Delsarte–Yudin bounds for 76 particles on the sphere S⁶ with the long-range repulsion −r

N = 76 classical particles lie on the unit sphere in ℝ⁷, and r is the chord between two. The energy E sums −r over all 2850 pairs, and E₀ is its minimum.

Bounds are rounded outwards (lower ones down, upper ones up). Gaps come from the printed bounds.

With t = x·y = 1 − r²/2, a pair has f(t) = −(2 − 2t)^(1/2). The zonal polynomials of S⁶ are P₁ = t, P₂ = (7t² − 1)/6, P₃ = (3t³ − t)/2, P₄ = (33t⁴ − 18t² + 1)/16, P₅ = (143t⁵ − 110t³ + 15t)/48, P₆ = (143t⁶ − 143t⁴ + 33t² − 1)/32, … By the addition theorem, each structure factor S_k = 1 + (1/38) Σ_pairs P_k(t) is a sum of squares. For h = Σ c_k P_k,
E = 2888 c₀ − 38 h(1) + Σ_pairs (f − h) + 38 Σ_(k≥1) c_k S_k,
so E₀ ≥ 2888 c₀ − 38 h(1) if h ≤ f and c₁, c₂, … ≥ 0.

Where should h touch f? The uniform moments are ⟨t^j⟩ = 0, 1/7, 0, 1/21, 0, 5/231, … If S₁ to S_m vanished, a particle's 75 partners would have Σ t^j = 76⟨t^j⟩ − 1 = −1, 69/7, −1, 55/21, −1, 149/231, … up to j = m. Rule m, the Gauss or Radau quadrature for these sums, puts w partners at each root t of a polynomial. As f's derivatives are nonnegative, its Hermite interpolant there is an h ≤ f. Each has c_k ≥ 0, and proves E₀ ≥ 38 Σ w f. The last column is the rule's own 1 + Σ w P_(m+1)(t), which no real configuration can make negative. All entries are calculated from the unrounded t and w.
m | polynomial | t (w) | f(t) | lower bound | S_(m+1)
1 | 75t + 1 | −0.013 (75) | −1.424 | −4057.3 | −11
2 | (t + 1)(259t − 31) | −1 (8.91), 0.120 (66.09) | −2.000, −1.327 | −4009.6 | −12
3 | 238t² + 21t − 31 | −0.408 (34.32), 0.319 (40.68) | −1.678, −1.167 | −3991.82 | −2.6
4 | (t + 1)(279t² − 20t − 31) | −1 (1.66), −0.299 (39.6), 0.371 (33.73) | −2.000, −1.612, −1.122 | −3990.061 | −1.5
5 | 123t³ + 63t² − 27t − 7 | −0.709 (7.18), −0.202 (38.19), 0.398 (29.62) | −1.849, −1.550, −1.097 | −3989.654 | 1.7
At m = 6, the rule has a root outside (−1, 1). Rule 5 has S₇ = 2.8, S₈ = 0.24, S₉ = −0.092, S₁₀ = 1.4, S₁₁ = 1.3.

For an explicit h of degree 5, round the nodes to −0.7, −0.7, −0.2, −0.2, 0.4, 0.4 (doubled where h is tangent). Calculated unrounded and shown to 6 decimals, f's divided differences are
order 0: −1.843909, −1.843909, −1.549193, −1.549193, −1.095445, −1.095445
order 1: 0.542326, 0.589431, 0.645497, 0.756247, 0.912871
order 2: 0.09421, 0.112132, 0.184583, 0.26104
order 3: 0.035845, 0.065864, 0.127428
order 4: 0.027291, 0.055967
order 5: 0.026069
h = −1.843909 + 0.542326(t + 0.7) + 0.09421(t + 0.7)² + 0.035845(t + 0.7)²(t + 0.2) + 0.027291(t + 0.7)²(t + 0.2)² + 0.026069(t + 0.7)²(t + 0.2)²(t − 0.4)
= −1.414274 + 0.706581t + 0.176511t² + 0.094613t³ + 0.063788t⁴ + 0.026069t⁵
= −1.386021 + 0.742069 P₁ + 0.181118 P₂ + 0.076445 P₃ + 0.030927 P₄ + 0.008751 P₅.
Here f − h = (t + 0.7)²(t + 0.2)²(t − 0.4)² f⁽⁶⁾(ξ)/720 ≥ 0, h(1) = −0.34671 and E₀ ≥ −3989.66.

Rule 5 violates S₉ ≥ 0. Linear programs go further, with h ≤ f proved in interval arithmetic.
degree | k > 5 held at S_k ≈ 0 | nearest shells t (w) with w ≥ 0.01, uncertified | lower bound | next S_k ≤ −0.002 (k ≤ 20) | seconds
9 | 9 | −0.313 (6.58), −0.182 (32.25), 0.399 (29.46) | −3989.649 | – | 0.05

The best of 1000 numerical descents has, numerically, 16 kinds of site, with t from −1 to 0.561. Its verified energy gives −3989.649 ≤ E₀ ≤ −3989.490. Random positions average −3948.05, so the correlation energy (the amount that the upper bound saves) is 41.44. Relative to the correlation energy, the gap is 164% at degree 1, 49% at 2, 5.6% at 3, 1.4% at 4, 0.40% at 5 and 0.38% at 9.

Of the remaining gap of 0.159, Σ (f − h) supplies 29.6% (all shares are uncertified, and from unrounded values). Here the trial's pairs are assigned to the relaxed optimum's nearest shell in t:
r | partners, relaxed | partners, trial | share of gap
1.096 | 29.5 | 28.45 | 12.2%
1.538 | 32.2 | 28.89 | 1.3%
1.620 | 6.58 | 12.21 | 0.3%
1.853 | 6.71 | 5.45 | 15.8%
The S_k supply 70.4%. Forbidding P_k at degree 9 adds the last column to the relative gap. A 0 means zero within the solvers' tolerance.
k | c_k | relaxed S_k | trial S_k | share of gap | loss
1 | 0.742 | 0 | 2.0×10⁻⁹ | under 0.1% | 2400%
2 | 0.182 | 0 | 4.3×10⁻⁵ | 0.2% | 147%
3 | 0.0772 | 0 | 0.0039 | 7.2% | 40%
4 | 0.0318 | 0 | 0.043 | 33.0% | 5.0%
5 | 0.00977 | 0 | 0.10 | 24.4% | 0.87%
6 | 0 | 1.8 | 1.9 | 0% | 0
7 | 0 | 2.7 | 2.0 | 0% | 0
8 | 0 | 0.26 | 0.81 | 0% | 0
9 | 0.00134 | 0 | 0.17 | 5.6% | 0.011%

No slack term can exceed the gap, so a ground state has every r ≥ 0.22 (by interval bounds on the last f − h; the trial's least is 0.938) and S₁ ≤ 0.159/(38c₁) ≤ 0.0057, or |Σx| ≤ 0.66.